¹³⁸Ba in the g7/2–d5/2–d3/2–h11/2–s1/2 shell model with pairing and quadrupole forces, spin 2

¹³⁸Ba is modelled as six protons outside an inert ¹³²Sn core, in the finite basis of the orbits 0g7/2, 1d5/2, 1d3/2, 0h11/2 and 2s1/2 at ε = 0, 1, 2.4, 2.8 and 3 MeV. They interact only through pairing of time-reversed states, with G = 0.1 MeV (so that a J = 0 pair in one orbit gains (j + ½)G), and the force −0.015 MeV·(r₁r₂/b²)² P₂(cos θ₁₂) between distinct nucleons, for oscillator orbitals of length b. Bound E, the lowest of the 3,995 levels with spin I = 2 and either parity.

Bounds are rounded outwards (lower ones down, upper ones up). Gaps come from the printed numbers, and each set of other percentages is rounded to sum to 100%, counting any unlisted rest.

Some diagonal elements of the interaction V, in MeV:
g7/2–g7/2, J = 0, 2, 4, 6: −0.51, −0.05, 0.04, 0.04
g7/2–d5/2, J = 1…6: −0.09, −0.05, 0.02, 0.05, 0.05, −0.04
g7/2–d3/2, J = 2…5: −0.07, 0.03, 0.03, 0.04
d5/2–d5/2, J = 0, 2, 4: −0.40, −0.01, 0.05
d5/2–d3/2, J = 1…4: −0.06, −0.01, 0.07, −0.01
d3/2–d3/2, J = 0, 2: −0.29, 0.05
Between J = 0 pairs in g7/2, d5/2, d3/2, h11/2, s1/2, V ≈ [−0.51, −0.36, −0.38, −0.49, −0.20; −0.36, −0.40, −0.28, −0.42, −0.32; −0.38, −0.28, −0.29, −0.35, −0.26; −0.49, −0.42, −0.35, −0.76, −0.24; −0.20, −0.32, −0.26, −0.24, −0.10].

Average over all determinants of (g7/2)⁶. Pair counts times means of the unrounded V are 15·0.001 for g7/2–g7/2. With Σε = 0, this centroid, taken without regard to spin, is 0.02.

H is the sum over 15 pairs of V + (ε₁ + ε₂)/5, whose lowest eigenvalues are at least −1.263 (J = 0⁺), −0.062 (J = 2⁺), 0.017 (J = 4⁺) and 0.030 (J = 6⁺). So E ≥ 15·(−1.263) ≥ −18.95. By Yang's bound one pair state holds at most 6·28/(2·32) = 21/8 pairs, so filling the multiplets gives E ≥ (21/8)·(−1.263) + (99/8)·(−0.062) ≥ −4.09.

Minimizing ⟨H⟩ over two-body density matrices that obey necessary conditions gives a lower bound. Coupled to good angular momentum, the matrix has 160 entries, with ⟨I²⟩ = 6 (which fixes the spin only on average). D, Q and G require ⟨O†O⟩ ≥ 0 for O = aa, a†a† and a†a, and T1 and T2 require ⟨O†O + OO†⟩ ≥ 0 for a†a†a† and a†a†a, in blocks labelled by the rank and parity of O. Where a row's optimum clearly violates a block not yet imposed, one is named.
conditions | blocks, largest size | E ≥ | gap | violated eigenvalue | time
D | 17, 9 | −10.34 | 558% | G(1⁺): −0.94 | 40 ms
DQ | 34, 9 | −10.34 | 558% | G(1⁺): −0.94 | 90 ms
DG | 37, 14 | −0.89 | 39% | T2(3/2⁺): −0.033 | 0.2 s
DQG | 54, 14 | −0.89 | 39% | T2(3/2⁺): −0.033 | 0.2 s
+T1 | 81, 37 | −0.89 | 39% | T2(3/2⁺): −0.033 | 1 s
+T2 | 112, 118 | −0.80 | 34% | – | 19 s
From above, diagonalization in the better parity sector (29,325 states, 3 s) gives −0.18. So −0.80 ≤ E ≤ −0.18 MeV, with the lower bound from the +T2 row, whose own certificate isn't printed. Gaps to that upper bound are shares of 1.82 MeV, the depth of V's lowest eigenvalue.

In the trial state, the DQG certificate's squares make up its gap of 0.71 MeV (G 94%, D 6%). Of its 20 G blocks, these matter most. Listed, from unrounded values, are the lowest eigenvalue at the DQ optimum, the MeV lost if the block is dropped, its squares' value in the trial state, and the main transitions in its leading square.
block | eigenvalue | loss | value | transitions
(3⁺) | −0.80 | 0.15 | 0.28 | 99% h11/2→h11/2
(1⁺) | −0.94 | 0.071 | 0.02 | 83% h11/2→h11/2, 7% d3/2→d3/2, 4% g7/2→g7/2
(2⁺) | −0.78 | 0.065 | 0.04 | 43% d3/2→g7/2, 42% d5/2→g7/2, 7% s1/2→d3/2
(5⁺) | −0.78 | 0.052 | 0.27 | 82% h11/2→h11/2, 7% d5/2→d5/2, 6% d3/2→g7/2
(4⁺) | −0.78 | 0.024 | 0.03 | 39% d3/2→d5/2, 27% s1/2→g7/2, 23% d5/2→g7/2
(2⁻) | −0.59 | 0.011 | 0.003 | 100% h11/2→g7/2
(3⁻) | −0.42 | 0.0089 | 0.004 | 65% h11/2→d5/2, 28% h11/2→g7/2, 7% d5/2→h11/2
(4⁻) | −0.30 | 0.0053 | 0.004 | 75% h11/2→g7/2, 22% h11/2→d5/2

The orbits' occupations (uncertified), and the number of pairs in the fullest J = 0 state:
optimum | g7/2 | d5/2 | d3/2 | h11/2 | s1/2 | pairs
DQ | 2.70 | 1.15 | 0.58 | 1.29 | 0.28 | 10.44
DQG | 5.54 | 0.32 | 0.06 | 0.07 | 0.01 | 1.64
+T1 | 5.54 | 0.32 | 0.06 | 0.07 | 0.01 | 1.64
+T2 | 5.57 | 0.30 | 0.05 | 0.07 | 0.01 | 1.59
diagonalization | 5.84 | 0.11 | 0.02 | 0.02 | 0.004 | 0.57

With ⟨H⟩ ≤ −0.18 added, the last rung proves that the lowest state has, on average, 4.05 to 6.00 nucleons in g7/2, 0.00 to 1.72 in d5/2, 0.00 to 0.52 in d3/2, 0.00 to 0.60 in h11/2 and 0.00 to 0.33 in s1/2.